Raising a lower bound a few operators at a time: 3 electrons in 4 orbitals of H₂B···H···CH₂CH=CH₂ with H1 1.86 Å from B and 1.13 Å from C5

The reacting complex H₂B···H···CH₂CH=CH₂, with H1 1.86 Å from B and 1.13 Å from C5, in a straight line. We keep 3 electrons in 4 atom-centred combinations of ROHF/6-31G orbitals of the doublet, and freeze the other 28. They are 1 = s(H1), 2 = sp(C5→H1), 3 = sp(B), 4 = p(B).

Let a_p and b_p remove an up and a down electron from orbital p, and E_pq = a_p†a_q + b_p†b_q. Then H = Σ h_pq E_pq + ½ Σ (pq|rs) (E_pq E_rs − δ_qr E_ps) is defined by these rounded integrals, with h_pq = h_qp and (pq|rs) = (qp|rs) = (rs|pq). Any others are set to zero. That can drop small repulsion integrals. With that and the rounding, this H is only a model of the active space. Energies are in millihartree.
h11 = −1180, h22 = −1139, h33 = −895, h44 = −743, h12 = −433, h13 = −186, h14 = 2, h23 = 35, h34 = 1
(11|11) = 880, (11|22) = 492, (11|33) = 356, (11|44) = 269, (22|22) = 762, (22|33) = 223, (22|44) = 185, (33|33) = 541, (33|44) = 446, (44|44) = 481
(12|12) = 13, (13|13) = 8, (34|34) = 44
(11|12) = 18, (11|13) = −9, (11|23) = −2, (22|12) = −3, (22|13) = −9, (22|23) = 4, (33|13) = −3, (33|23) = 8, (44|13) = −10, (44|23) = 7
(12|13) = −2, (14|34) = −2, (24|34) = 2

E₀ is the lowest energy of this finite-basis H for 3 electrons with total spin 1/2. ⟨H⟩ is linear in the moments γ_pq = ⟨E_pq⟩ and Γ(pq|rs) = ⟨E_pq E_rs⟩ − δ_qr γ_ps, the spin-free one- and two-electron reduced density matrices (RDMs). As H is real, we can take the state to be real, with γ_pq = γ_qp and Γ(pq|rs) = Γ(rs|pq) = Γ(qp|sr). Minimizing ⟨H⟩ over all values of the moments that meet a chosen set of necessary conditions is a semidefinite program, and gives a lower bound (the variational 2-RDM method, or bootstrap).

Our operators are the excitations E_pq, the triplet excitations M_pq = √6 b_p†a_q, the singlet pairs S_pq = b_q a_p + b_p a_q, the triplet pairs T_pq = √6 a_q a_p, the hole pairs S† and T†, and c_p = √2 a_p and c†. The square roots only clear fractions. Averaging a state over all directions of its spin leaves γ and Γ unchanged, so we always do so, for trial states too. Then γ and Γ determine the averages of our operators' products. Normal ordering gives
⟨E_pq†E_rs⟩ = δ_pr γ_qs + Γ(qp|rs)
⟨M_pq†M_rs⟩ = 3δ_pr γ_qs − Γ(qp|rs) − 2Γ(qs|rp)
⟨S_pq†S_rs⟩ = Γ(pr|qs) + Γ(ps|qr)
⟨T_pq†T_rs⟩ = Γ(pr|qs) − Γ(ps|qr)
For holes, add 2δ_pq w_rs + 2δ_rs w_pq − δ_ps w_rq − δ_rq w_ps to each Γ(pq|rs), where w = δ − γ.

The N-representability conditions that we impose are:
- Sum rules, two for the number of electrons and one for the total spin: R = Σ γ_pp − 3, R_pq = Σ_r Γ(pq|rr) − 2γ_pq and V = Σ Γ(pq|qp) are zero.
- Box bounds: 0 ≤ γ_pp ≤ 2, 0 ≤ Γ(pp|qq) ≤ 4, and any other γ is within ±1 and Γ within ±2.
- ⟨A†A⟩ ≥ 0 for each single operator A above.
- The square O†O has ⟨O†O⟩ ≥ 0 for every real combination O of the operators in a chosen basis, so that their moment matrix ⟨A†B⟩ is positive semidefinite. It has a block for each type of operator, and the constant 1 counts as type E. Complete blocks give the P (S, T), Q (S†, T†) and G (E, M) conditions.

This H is small enough to diagonalize, so we do that first. To make a trial state, we take the main kets of the exact lowest state, and optimize and round their amplitudes. This trial state, which we don't normalize, gives an upper bound. In its kets, pq creates the singlet pair a_p†b_q† + a_q†b_p†, pp creates a_p†b_p†, and a lone p creates a_p†.
ψ = 200|22 3⟩ + 192|12 3⟩ + 145|11 3⟩ − 66|11 2⟩ + 63|22 1⟩ − 60|33 2⟩ − 41|33 1⟩ − 31|13 2⟩ + 2|44 2⟩ − |12 4⟩ − |22 4⟩
Its energy is U ≈ −2908.987, and its correlation energy, counted from the determinant of its most occupied natural orbitals, is 15.6. The orbitals hold 0.89, 1.13, 0.98 and 0.00 electrons. By the gap we mean U minus the lower bound, and by a gain or loss a rise or fall of the lower bound. We also solve with complete blocks beforehand, and use that bound and E₀ to judge our progress and decide when to stop.

We start from an empty basis, and add 38 operators by a quick search that, after each solve, takes the candidate with the highest estimated gain per operator. That gives this basis:
Complete blocks: c, c†
Block E: E11, E13, E21, E22, E23, E31, E33, E44
Block M: M14, M24, M34
Block S: all but S14, S24 and S34
Block S†: all but S14†, S24†, S34† and S44†
Block T: all but T14 and T23
Block T†: T12†, T23†
The bound is then −2928.79.

At each step we look for single operators or small groups that would rule out the current minimizer, and shortlist them, mainly by cheap estimates that use ψ. We try each candidate by solving again, and keep the one that raises the bound most per operator. Those that we show or work through are picked afterwards: the winner, and a sample that favours large gains and violations. Choices are made before rounding, and ties or very near ties are broken arbitrarily. Gains, losses and computed bounds follow from the rounded gaps, so a very small gain or loss shows as zero. Moments, matrix entries, weights and other diagnostics are each rounded from unrounded values, so they can disagree in the last digits, or show as zero when small. Numbers are computed in floating point unless they are called proved. Proved bounds are rounded outwards, and the windows between them come from the printed numbers, as do percentages. By the minimizer we mean the optimal moments, taken near their analytic centre if they aren't unique.

The dual solution is a certificate: it writes ⟨H⟩ as the bound plus nonnegative terms, such as weighted squares. A term's slack is its value in ψ, so the slacks add up to the gap and show where the bound, or ψ, falls short. In a tight certificate, an operator's square can therefore have a large weight only if the operator nearly annihilates ψ. A certificate's split into squares isn't unique, so squares that we quote in different places can come from different splits. If a square averages to −v at the minimizer, forcing it up to zero should raise the bound by about kv²/2, where k is its stiffness. A new operator often gains more than that, since it allows other squares too. One extra solve gives the stiffness of every square: 1/k = gᵀ(∇²Φ)⁻¹g, where g is the gradient of that average with respect to the independent moments, and Φ = −μ Σ log det is the interior-point solver's barrier, summed over the blocks and scalar inequalities, at the central path's point with μ = gap/200.

Step 1. The gap is 19.80. We try 39 candidates, and show 8.
(a) The minimizer has Γ(13|32) = −0.27 (−0.44 in ψ; coefficient 0 in ⟨H⟩) and Γ(12|33) = 0.75 (0.91 in ψ; coefficient 0 in ⟨H⟩). For A = T13† and B = T23†,
⟨A†A⟩ = 6 − 3γ11 − 3γ33 + Γ(11|33) − Γ(13|31) = 1.55
⟨A†B⟩ = −3γ12 + Γ(12|33) − Γ(13|32) = −1.717, ⟨B†B⟩ = 6 − 3γ22 − 3γ33 + Γ(22|33) − Γ(23|32) = 1.75
So O = A + 0.9B has ⟨O†O⟩ = −0.12, against 0.070 in ψ.
Adding T13† would give the enlarged matrix the lowest eigenvalue −0.12, whose eigenvector's square has stiffness 240, which suggests a gain of 1.7. It gains 4.24.
(b) The minimizer has Γ(34|44) = −0.21 (0.00 in ψ; coefficient 0 in ⟨H⟩), Γ(33|44) = 0.04, Γ(34|43) = −0.04 and Γ(44|44) = 0.00. For O = S34 + S44,
⟨O†O⟩ = [Γ(33|44) + Γ(34|43)] + 2Γ(44|44) + 4Γ(34|44) = 0.00 + 0.00 − 0.84 = −0.84, against less than 0.001 in ψ.
Adding S34 would give eigenvalue −0.58 and stiffness 0.025, so we expect less than 0.01. It gains 0.00. The new minimizer satisfies this square mainly by moving Γ(34|44) from −0.21 to 0.
(c) The minimizer has Γ(12|21) = 0.59 (0.47 in ψ; coefficient 13 in ⟨H⟩), Γ(11|22) = 0.67, Γ(12|23) = −0.21, Γ(13|22) = 0.38, Γ(22|33) = 0.89 and Γ(23|32) = −0.54. For O = T12 + 0.4 T23,
⟨O†O⟩ = [Γ(11|22) − Γ(12|21)] + 0.16[Γ(22|33) − Γ(23|32)] + 0.8[Γ(12|23) − Γ(13|22)] = 0.080 + 0.229 − 0.472 = −0.163, against 0.016 in ψ.
Adding T23 would give eigenvalue −0.24 and stiffness 0.36, so we expect 0.01. It gains 12.01.
Gains from other candidates: E32 → 7.86; M44 → 0.00; S14 → 0.00; T14 → 0.88; T13† and T24† → 4.34.
We keep T23, which takes a triplet pair from sp(C5→H1) and sp(B). The operator T23 − 1.1 T13 takes an electron from the antibonding combination of sp(C5→H1) and s(H1), φ2 − 1.1φ1 (where φ_p is orbital p), which holds only 0.08 electrons. So its square averages to only 0.081 in ψ, against 1.7 for T23 alone. The new certificate has T23 in the square of T12 + 0.46 T23 − 0.21 T13, with weight 99.

Step 2. The gap is 7.79. We try 38 candidates, and show 11.
Slack in each block or other part of the certificate, leaving out any that rounds to zero: E 2.1, S 2.4, S† 0.8, T 1.3, T† 0.4, c 0.3, c† 0.5.
(a) The minimizer has Γ(22|22) = 0.50 (0.54 in ψ) and Γ(11|22) = 0.659 (0.642 in ψ). For A = E22, B = E11, C = E21 and D = E12,
⟨A†A⟩ = γ22 + Γ(22|22) = 1.614
⟨A†B⟩ = Γ(11|22) = 0.6590, ⟨B†B⟩ = γ11 + Γ(11|11) = 1.190
⟨A†C⟩ = γ12 + Γ(12|22) = 1.4442, ⟨B†C⟩ = Γ(11|12) = 0.3947, ⟨C†C⟩ = γ11 + Γ(12|21) = 1.385
⟨A†D⟩ = Γ(12|22) = 0.527, ⟨B†D⟩ = γ12 + Γ(11|12) = 1.312, ⟨C†D⟩ = Γ(12|12) = 0.339, ⟨D†D⟩ = γ22 + Γ(12|21) = 1.604
So O = A − 0.9B − 0.9C + 0.6D has ⟨O†O⟩ = −0.020, against 0.012 in ψ.
Adding E12 would give eigenvalue −0.012 and stiffness 28000, so we expect 2.0. It gains 2.33.
(b) The minimizer has Γ(14|43) = 0.10 (0.00 in ψ; coefficient −4 in ⟨H⟩) and Γ(11|44) = 0.06 (0.00 in ψ). For A = M14, B = M34 and C = M43,
⟨A†A⟩ = 3γ44 − 2Γ(11|44) − Γ(14|41) = 0.1453
⟨A†B⟩ = −2Γ(13|44) − Γ(14|43) = −0.1658, ⟨B†B⟩ = 3γ44 − 2Γ(33|44) − Γ(34|43) = 0.189
⟨A†C⟩ = −3Γ(14|34) = 0.102, ⟨B†C⟩ = −3Γ(34|34) = 0.041, ⟨C†C⟩ = 3γ33 − 2Γ(33|44) − Γ(34|43) = 2.76
So O = A + 0.9B − 0.05C has ⟨O†O⟩ = −0.0070, against 0.0064 in ψ.
Adding M43 would give eigenvalue −0.0039 and stiffness 420, so we expect less than 0.01. It gains 0.01.
Gains from other candidates: E34 → 0.02; M13 → 0.00; M41 → 0.01; M44 → 0.00; S14 → 0.00; S34 → 0.00; S34† → 0.00; T13† → 0.65; T14† → 0.00.
We keep E12, which moves an electron from sp(C5→H1) to s(H1). The operator E12 − 1.1 E11 takes an electron from the antibonding combination of sp(C5→H1) and s(H1), φ2 − 1.1φ1, which holds only 0.08 electrons. So its square averages to only 0.15 in ψ, against 1.6 for E12 alone. The new certificate has E12 in the square of E22 − 0.93 E21 − 0.82 E11 + 0.6 E12 + …, with weight 152, and its cross terms with E12 supply −150 of the coefficient −866 of γ12 in ⟨H⟩.

Step 3. The gap is 5.46. We try 36 candidates.
Slack by part: E 1.0, S 1.8, S† 0.7, T 1.0, T† 0.3, c 0.3, c† 0.4.
Terms with most slack, taking at most one from each block: the square of S23 − 0.6 S13 + 0.43 S44 + 0.34 S12 + … with weight 32 has 1.6; the square of T12 + 0.19 T23 + 0.17 T13 with weight 179 has 0.8; the square of E11 − 0.89 E33 − 0.69 E44 − 0.52 E13 + … with weight 59 has 0.8.
As a check, we then solve for each operator not yet in block E, with these gains: the constant → 0.00; E14 → 0.17; E24 → 0.04; E32 → 0.26; E34 → 0.00; E41 → 0.00; E42 → 0.00; E43 → 0.00.
And for each not yet in block M: M11 → 0.00; M12 → 0.00; M13 → 0.00; M21 → 0.00; M22 → 0.00; M23 → 0.00; M31 → 0.00; M32 → 0.00; M33 → 0.00; M41 → 0.01; M42 → 0.00; M43 → 0.01; M44 → 0.00.
And for each not yet in block S†: S14† → 0.00; S24† → 0.00; S34† → 0.00; S44† → 0.03.
And for each not yet in block T: T14 → 0.34.
And for each not yet in block T†: T13† → 0.30; T14† → 0.00; T24† → 0.44; T34† → 0.00.
The same check in block S gives only gains that round to zero.
The best of these is also the best of our candidates. We keep T24†, which puts a triplet pair into sp(C5→H1) and p(B). The new certificate has T24† in the square of T12† − 0.31 T23† + 0.008 T24†, with weight 88, and its cross terms with T24† supply 1.3 of the coefficient 2 of γ34 in ⟨H⟩.

Step 4. The gap is 5.02. We try 36 candidates, and show 10.
(a) The minimizer has Γ(12|33) = 0.85 (0.91 in ψ; coefficient 0 in ⟨H⟩) and Γ(22|33) = 1.02 (1.08 in ψ). For A = S23†, B = S13†, C = S33† and D = S14†,
⟨A†A⟩ = 2 − γ22 − γ33 + Γ(22|33) + Γ(23|32) = 0.2636
⟨A†B⟩ = −γ12 + Γ(12|33) + Γ(13|32) = −0.4485, ⟨B†B⟩ = 2 − γ11 − γ33 + Γ(11|33) + Γ(13|31) = 0.871
⟨A†C⟩ = −2γ23 + 2Γ(23|33) = 0.1391, ⟨B†C⟩ = −2γ13 + 2Γ(13|33) = −0.410, ⟨C†C⟩ = 4 − 4γ33 + 2Γ(33|33) = 0.376
⟨A†D⟩ = Γ(12|43) + Γ(13|42) = 0, ⟨B†D⟩ = −γ34 + Γ(11|34) + Γ(13|41) = 0.159, ⟨C†D⟩ = 2Γ(13|43) = 0, ⟨D†D⟩ = 2 − γ11 − γ44 + Γ(11|44) + Γ(14|41) = 1.05
So O = A + 0.7B + 0.4C − 0.1D has ⟨O†O⟩ = −0.0074, against 0.048 in ψ.
Adding S14† would give eigenvalue −0.0095 and stiffness 0.14, so we expect less than 0.01. It gains 0.00.
(b) The minimizer has Γ(14|42) = −0.13 (0.00 in ψ; coefficient 0 in ⟨H⟩) and Γ(12|44) = 0.06 (0.00 in ψ; coefficient 0 in ⟨H⟩). For A = T24, B = T14 and C = T23,
⟨A†A⟩ = Γ(22|44) − Γ(24|42) = 0.11
⟨A†B⟩ = Γ(12|44) − Γ(14|42) = 0.19, ⟨B†B⟩ = Γ(11|44) − Γ(14|41) = 0.10
⟨A†C⟩ = Γ(22|34) − Γ(23|42) = −0.44, ⟨B†C⟩ = Γ(12|43) − Γ(13|42) = 0, ⟨C†C⟩ = Γ(22|33) − Γ(23|32) = 1.72
So O = A − 0.8B + 0.2C has ⟨O†O⟩ = −0.24, against 0.067 in ψ.
Adding T14 would give eigenvalue −0.16 and stiffness 0.083, so we expect less than 0.01. It gains 0.34.
Gains from other candidates: E24 → 0.00; E32 → 0.24; M12 → 0.00; M13 and M23 → 0.00; M23 → 0.00; S24 → 0.00; S34 → 0.00; T13† → 0.26.
We keep T14, which takes a triplet pair from s(H1) and p(B). Since T14 takes an electron from the nearly empty p(B), it nearly annihilates ψ, and its square averages to about 0 there. The new certificate has T14 in the square of T34 − 0.52 T24 + 0.34 T14, with weight 4.6, and its cross terms with T14 supply −3.2 of the coefficient −4 of Γ(14|43) in ⟨H⟩.

Step 5. The gap is 4.68. We try 35 candidates, and show 7.
Gains from some candidates: E32 → 0.16; M13 and M23 → 0.00; M43 → 0.00; S34 → 0.00; S24† → 0.00; S44† → 0.03; T13† → 0.15.
A larger group can help where its members can't. So when progress is slow, we may also add many of a block's operators at once, and repeatedly drop those that the certificate needs least. Of the groups along the way that are small enough for one step (never over 14) and keep over 15% of the gain that the pruning starts with, we take the one that gains most per operator. Blocks that are hardly violated or lack fewer than four operators are left out. A dash means that the operators added gain too little to be worth pruning, or that pruning left no such group.
block | lowest eigenvalue if complete | missing operators | gain from all | group left by pruning | its gain | per operator
E | −0.11 | 8 | 0.75 | E14, E24, E41, E42, E43 | 0.63 | 0.13
M | −0.31 | 13 | 3.83 | M11, M12, M13, M21, M22, M23, M31, M32 | 3.62 | 0.45
S† | −0.19 | 4 | 0.03 | – | – | –
We keep M11, M12, M13, M21, M22, M23, M31 and M32.

Step 6. The gap is 1.055. We try 24 candidates, and show 6.
Terms with most slack: the square of S11 − 0.91 S44 − 0.65 S23 − 0.57 S22 + … with weight 35 has 0.19; the square of E33 − 0.85 E22 + 0.55 E44 + 0.47 E13 + … with weight 67 has 0.18.
add | lowest eigenvector of the enlarged matrix | eigenvalue −v | eigenvector's square in ψ | k | kv²/2 | gain
E32 | 0.6 E33 + 0.4 E44 − 0.4 E22 − 0.3 E32 + … | −0.0026 | 0.0011 | 22000 | 0.074 | 0.146
M41 | 0.6 M22 + 0.5 M12 + 0.3 M14 − 0.05 M41 + … | −0.0054 | 0.012 | 290 | 0.004 | 0.023
M44 | 0.7 M44 − 0.6 M24 − 0.4 M14 − 0.1 M34 + … | −0.22 | 0.004 | 0.021 | 0.001 | 0.065
S14 | 0.7 S14 + 0.7 S44 + 0.09 S13 + 0.06 S33 + … | −0.10 | 0.007 | 0.88 | 0.004 | 0.041
S24 | 0.7 S24 + 0.7 S44 + 0.09 S23 − 0.07 S33 + … | −0.13 | 0.003 | 0.59 | 0.005 | 0.046
S24† | 0.7 S11† − 0.5 S22† + 0.3 S12† + 0.05 S24† + … | −0.0022 | 0.0030 | 4900 | 0.012 | 0.047
We keep E32, which moves an electron from sp(C5→H1) to sp(B).

Step 7. The gap is 0.909. We try 24 candidates, and show 7.
Slack by part: E 0.11, M 0.29, S 0.28, S† 0.01, T 0.08, T† 0.12, c 0.02.
add | eigenvector | −v | in ψ | k | kv²/2 | gain
E14 | 0.8 E14 + 0.5 E44 − 0.3 E33 + 0.1 E23 + … | −0.051 | 0.0063 | 2.3 | 0.003 | 0.071
E34 | 0.7 E34 + 0.4 E33 − 0.3 E32 + 0.3 E44 + … | −0.034 | 0.0065 | 0.064 | <0.001 | 0.007
M41 | 0.6 M12 + 0.6 M22 + 0.4 M34 − 0.05 M41 + … | −0.0050 | 0.010 | 220 | 0.003 | 0.028
M42 | 0.7 M12 + 0.6 M22 + 0.3 M34 − 0.04 M42 + … | −0.0063 | 0.010 | 110 | 0.002 | 0.028
M44 | 0.7 M44 − 0.6 M24 − 0.4 M14 − 0.1 M34 + … | −0.19 | 0.002 | 0.014 | <0.001 | 0.064
S24 | 0.7 S24 + 0.7 S44 + 0.07 S23 + 0.04 S13 + … | −0.11 | 0.003 | 0.66 | 0.004 | 0.021
T14† | 0.9 T12† − 0.3 T23† + 0.1 T24† + 0.1 T14† | −0.0046 | 0.0093 | 240 | 0.003 | 0.005
We keep E14, which moves an electron from p(B) to s(H1). Since E14 takes an electron from the nearly empty p(B), it nearly annihilates ψ, and its square averages to only 0.0001 there. The new certificate has E14 in the square of E14 + 0.05 E22 − 0.04 E21 + 0.011 E13 + …, with weight 25, and its cross terms with E14 supply 0.55 of the coefficient 2 of γ34 in ⟨H⟩.

With 14 operators added, the bound is −2909.825 and the gap is 0.838. We stop here, because little is left to gain in this way.

To judge what completing one block would gain, we can add up kv²/2 over the negative eigenvectors that it would have at the last minimizer:
block | lowest eigenvalue | Σ kv²/2 | gain
E | −0.010 | <0.001 | 0.117
M | −0.012 | <0.001 | 0.143
S | −0.050 | <0.001 | 0.185
S† | −0.0036 | <0.001 | 0.050
T† | −0.00077 | 0.011 | 0.012
Completing every block, which gives all of P, Q and G, would leave a gap of 0.555. Adding the T1 and T2 conditions as well, ⟨O†O + OO†⟩ ≥ 0 for every cubic O, would leave 0.077.

Call an orbital full if it holds over 1.5 electrons in ψ, empty if under 0.5, and otherwise half-full. This is what the bound loses when a whole class of operators is taken out of the basis, leaving aside the constant and any linear operators:
block | takes electrons from | puts them into | operators | loss
E | half-full | half-full | 9 | 1.788
E | empty | half-full | 1 | 0.071
E | empty | empty | 1 | 0.850
M | half-full | half-full | 8 | 3.68
M | empty | half-full | 3 | 0.061
S | half-full, half-full | – | 6 | 107.2
S | empty, empty | – | 1 | 103.8
S† | – | half-full, half-full | 6 | 1.906
T | half-full, half-full | – | 3 | 0.062
T | empty, half-full | – | 3 | 0.356
T† | – | half-full, half-full | 2 | 0.035
T† | – | empty, half-full | 1 | 0.035

Every eigenstate is also stationary, with ⟨[H, E_pq]⟩ = 0, which is linear in the same moments.
This is what the most violated of these conditions would have gained at step 1, where the gap was 19.80 and our choice gained 12.01:
condition | value at the minimizer | gain
⟨[H, E12]⟩ = 0 | 7.6 | 0.03
⟨[H, E14]⟩ = 0 | 108 | 0.00
⟨[H, E23]⟩ = 0 | 17 | 0.42
⟨[H, E24]⟩ = 0 | 61 | 0.00
⟨[H, E34]⟩ = 0 | 59 | 0.00
Imposing them for all p and q gains 0.44 at that step, 0.078 with the final basis, and 0.000 with complete blocks.

For a proof in whole numbers, we take the conditions that we chose, and leave out operators or split blocks wherever that loses little. We then search for whole numbers near their sum-of-squares certificate for 400⟨H⟩, by lattice reduction and simulated annealing, having found nothing good enough for 40⟨H⟩ or 100⟨H⟩. Each Gram matrix Z below is given by its lower triangle. It is positive semidefinite, since in Gaussian elimination every pivot is positive, and so Σ Z_AB ⟨A†B⟩ ≥ 0.

E33: 57522
E44: 43985 33692
E22: −43442 −33221 32852
E14: −25 −25 218 10521
E13: 20809 15882 −15709 129 7560
E21: 17209 13169 −13039 −162 6213 5192
E31: −15927 −12180 12023 12 −5757 −4762 4419
E12: −14013 −10710 10607 0 −5068 −4215 3875 3433
E11: −13434 −10273 10114 170 −4865 −3987 3724 3247 3176
E32: −5404 −4133 4084 0 −1959 −1617 1487 1320 1260 518
E23: −3371 −2622 2549 −57 −1177 −1022 940 820 780 311 262
Pivots: 57522, 58, 43, 9610, 15, 0.71, 3.9, 2.5, 0.13, 0.41, 0.31

M21: 44484
M22: −38369 36588
M12: −28915 26204 19577
M11: 19845 −14528 −12294 11110
M23: −13896 12266 9174 −6033 4372
M32: −9959 9444 6798 −3826 3181 2440
M31: 7974 −6636 −5099 3740 −2471 −1727 1447
M13: −6869 5316 4392 −3665 2116 1394 −1273 1240
M14: −54 81 0 65 −19 0 4 43 1095
Pivots: 44484, 3493, 325, 0.37, 2.9, 0.66, 0.08, 0.64, 6.2

S22: 40079
S44: 0 31589
S11: −32650 0 31582
S23: 22094 400 −21189 14291
S12: −19042 0 12446 −8531 10935
S33: 4597 4400 −1216 1080 −3716 2914
S13: 1562 −400 −1448 858 −649 −306 339
Pivots: 40079, 31589, 4984, 64, 1.2, 10, 0.48

S22†: 12700
S11†: −7315 10649
S12†: 2640 4080 5423
S13†: −2341 4582 2327 2076
S33†: 19 2985 2610 1516 1411
S23†: 2777 −2207 49 −798 −270 688
Pivots: 12700, 6436, 0.33, 19, 3.8, 0.64

T34: 6111
T14: 800 948
T24: −800 0 253
T13: 0 86 −38 29
T23: 0 0 47 −19 18
Pivots: 6111, 843, 135, 2.7, 0.06

T12†: 5356
T23†: −1554 451
T24†: 162 −47 5
Pivots: 5356, 0.12, 0.1

Single squares, with |O|² = O†O: 32189|S34|² + 8736|S24|²
Sum rules: −337885 R + 125931 R11 − 4918 R12 − 17004 R13 + 50 R14 + 127993 R22 + 20710 R23 + 46267 R33 + 3415 R44 − 4239 V
Subtract the averages of all these from 400⟨H⟩. For example, these coefficients of 400⟨H⟩ split as follows:
γ12: −346400 = −16610 (E) − 314340 (M) − 25284 (S†) + 9836 (sum rules) − 2 (remainder)
γ13: −148800 = −43628 (E) − 105366 (M) − 24490 (S†) − 9324 (T†) + 34008 (sum rules)
Γ(11|12): 14400 = −1480 (E) − 45306 (M) + 49784 (S) + 16320 (S†) − 4918 (sum rules)
Γ(11|13): −7200 = −2282 (E) − 450 (M) − 5792 (S) + 18328 (S†) − 17004 (sum rules)
Γ(12|12): 5200 = −8430 (E) + 173490 (M) − 130600 (S) − 29260 (S†)
Γ(12|21): 5200 = 8625 (E) − 5949 (M) + 10935 (S) + 5423 (S†) − 5356 (T†) − 8478 (sum rules)
Γ(12|22): −2400 = −4864 (E) + 72990 (M) − 76168 (S) + 10560 (S†) − 4918 (sum rules)
Γ(13|22): −7200 = −7372 (E) + 31032 (M) − 17062 (S) + 98 (S†) + 3108 (T†) − 17004 (sum rules)
Γ(13|31): 3200 = 11979 (E) − 2687 (M) + 339 (S) + 2076 (S†) − 29 (T) − 8478 (sum rules)
Γ(23|33): 6400 = −17550 (E) + 4320 (S) − 1080 (S†) + 20710 (sum rules)
The remainder is −1163941 − 2γ12 − 2γ14 + 2γ34 + 32γ44 + 42Γ(11|44) + 40Γ(22|44) + 2448Γ(33|44) + 154Γ(44|44), which by the box bounds is at least −1163947.
So E₀ ≥ −1163947/400. The computed bound was −2909.825, so this shorter proof gives up 0.043.

With the trial state, we have proved −2909.868 ≤ E₀ ≤ −2908.986, a window of 0.882, or 5.7% of ψ's correlation energy. Our earlier diagonalization gave E₀ ≈ −2909.063, so the lower bound is off by 0.805 and the upper by 0.077.